An electron and a repulsive charge in a spherical cavity: local-energy bounds

In effective atomic units, H = −½∇² + 1/r acts in the 3D continuum region r < 3, with ψ = 0 at r = 3. Bound E, the second level with ℓ = 2, from both sides. Levels are counted within that sector.

Bounds, including intermediate ones, are rounded outwards (lower ones down, upper ones up). Gaps and shortfalls come from the printed numbers.

Since 1/r ≥ 1/3, and the second level without it is at least 4.595, E ≥ 4.928.

Put r = 3x and write the radial function as r² f(x). On 0 < x < 1,
  Hf = [−x f″ − 6f′ + 6f]/(18x).
The boundary condition is f(1) = 0. Any such f with one simple node and a bounded local energy e = Hf/f is the second eigenfunction of H − e, with eigenvalue 0, so E lies between the extremes of e. The node is put at x = 2/3. For e to stay finite, f needs f′(0) = f(0) (the cusp), f″(1) = −6f′(1) and f″(2/3) = −9f′(2/3).

The simplest choice is f = 136 + 136x − 1788x² + 2971x³ − 1833x⁴ + 378x⁵ = (1 − x)(2 − 3x)(68 + 238x − 401x² + 126x³). Then e = (2154 − 1451x + 126x²)/(204 + 714x − 1203x² + 378x³), which is least near x = 0.56 and greatest at x = 0, so 4.71 ≤ E ≤ 359/34.

Degree 6 allows:
  f = (1 − x)(2 − 3x)(12 + 42x + 21x² − 146x³ + 78x⁴) = 24 + 24x − 132x² − 271x³ + 949x⁴ − 828x⁵ + 234x⁶,
  f′ = 24 − 264x − 813x² + 3796x³ − 4140x⁴ + 1404x⁵,
  f″ = −264 − 1626x + 11388x² − 16560x³ + 7020x⁴,
  18x·Hf = 1992x + 5712x² − 35790x³ + 47094x⁴ − 20412x⁵ + 1404x⁶,
  e = (166 + 891x − 1004x² + 78x³)/(36 + 126x + 63x² − 438x³ + 234x⁴).
Expand both polynomials in x^j(1 − x)^(4 − j):
j | numerator | denominator | ratio
0 | 166 | 36 | 4.61
1 | 1555 | 270 | 5.76
2 | 2665 | 657 | 4.06
3 | 1407 | 210 | 6.70
4 | 131 | 21 | 6.24
The denominators are positive, so f has no other zero and e is a weighted mean of the ratios. Rows 2 and 3, rounded outwards, prove 4.05 ≤ E ≤ 6.70. Subdivision sharpens that to 4.61 ≤ E ≤ 6.30, with e least at x = 0.

The next level in the sector is Δ ≈ 3.94 higher. Polynomials that share a numerical solution's node, near x = 0.6453, are fitted to flatten e about its energy. Checked exactly, they give:
degree | lower | upper | gap/Δ | seconds
7 | 4.93 | 5.67 | 0.19 | 0.01
9 | 5.248 | 5.290 | 0.011 | 0.02
11 | 5.2669 | 5.2686 | 4.3e-4 | 0.05
13 | 5.267661 | 5.267710 | 1.2e-5 | 0.04
16 | 5.26768511 | 5.26768522 | 2.8e-8 | 0.06

At E ≈ 5.268 the eigenfunction's series begins 1 + x − 6.34x² − 5.54x³ + 15.8x⁴ + 12.4x⁵, and f/24 begins 1 + x − 5.5x² − 11.3x³ + 39.5x⁴ − 34.5x⁵. The printed f of degree 6 has ⟨r⟩ ≈ 1.724, against 1.737 for the eigenfunction (both uncertified). Its bounds are 0.43 Δ apart, while its mean energy is only 0.0022 Δ below E (from unrounded values). With the node held at 2/3, the fit of degree 16 gives only 4.8 ≤ E ≤ 6.1, a gap of 0.33 Δ. The comparison bound falls short of the best upper bound by 0.086 Δ (potential's minimum).

Local-energy bounds on the same level as the outer wall moves:
outer wall's r | lower | upper
2.1 | 10.3417 | 10.3418
2.7 | 6.4210 | 6.4211
3 | 5.2676 | 5.2677
3.9 | 3.2347 | 3.2348